The total spin of the ground state of a Heisenberg magnet on a graph of eight sites and eight bonds

Site i has spin sᵢ and spin vector Sᵢ (ħ = 1). How large can the total spin of a ground state be, and how much does a larger spin cost?
  H = 3S₁·S₂ + 3S₂·S₃ + S₃·S₄ + 3S₄·S₅ + 3S₄·S₆ + S₅·S₇ + S₆·S₇ + 3S₆·S₈, with spin 1/2 on sites 1, 3, 4, 5, 7 and 8; 1 on sites 2 and 6

First take the state with
  S₁ + S₃ (spin 1) and S₂ coupled to spin 0, with scalar product −2
  S₄ + S₇ + S₈ (spin 3/2) and S₅ + S₆ (spin 3/2) coupled to spin 0, with scalar product −15/4
In a group of sites at its largest spin p, Sᵢ acts as sᵢ/p times the group's spin, and an inner bond gives sᵢsⱼ. A bond between separate factors of the state gives ⟨Sᵢᶻ⟩⟨Sⱼᶻ⟩. This gives ⟨H⟩ = 3·(−1) + 3·(−1) + 3·(−5/12) + 3·(−5/6) − 5/12 − 5/6 + 3·(−5/6) = −27/2 = −13.5.

If the spins of two groups of sites add up to p ≥ q, the scalar product of their spin vectors is at least −q(p + 1). Two groups of sites whose spins add up to p and q have, at total spin S, a scalar product of at least [S(S+1) − p(p+1) − q(q+1)]/2. When a block's field μ equals one of its allowed values of S, S(S+1)/2 − μS is least there. A multiplet of spin 1 or more has a member with Σᵢ Sᵢᶻ ≥ 1. On it, write H as the sum of the left sides in
  S₄·S₅ − (S₄ + S₅)ᶻ ≥ (2 − 2·(3/4))/2 − 1 = −3/4
  S₅·S₇ − (S₅ + S₇)ᶻ ≥ −3/4
  S₆·S₈ ≥ −(1/2)·2 = −1
  S₂·(S₁ + S₃) ≥ −1·2 = −2
  2[S₂·(S₁ + S₃) − (S₁ + S₂ + S₃)ᶻ] ≥ 2[(2 − 2·2)/2 − 1] = −4
  S₄·(S₅ + S₆) ≥ −(1/2)·(5/2) = −5/4
  S₄·(S₃ + S₅ + S₆) ≥ −(1/2)·3 = −3/2
  S₆·(S₄ + S₈) − (S₄ + S₆ + S₈)ᶻ ≥ (2 − 2·2)/2 − 1 = −2
  S₆·(S₇ + S₈) − (S₆ + S₇ + S₈)ᶻ ≥ −2
  2Σᵢ Sᵢᶻ ≥ 2
The shared terms add up: 1 + 1 + 1 = 3 for S₄·S₅, S₆·S₈, S₄·S₆; −1 − 1 + 2 = 0 for S₄ᶻ, S₅ᶻ, S₇ᶻ, S₆ᶻ, S₈ᶻ; 1 + 2 = 3 for S₁·S₂, S₂·S₃; −2 + 2 = 0 for S₂ᶻ, S₁ᶻ, S₃ᶻ. So its energy is at least −53/4 = −13.25.

Every ground state therefore has spin 0, and reaching spin 1 costs at least −53/4 + 27/2 = 1/4 = 0.25. Numerically (uncertified) the two energies are −13.826 and −12.443, so that is 18% of the true cost.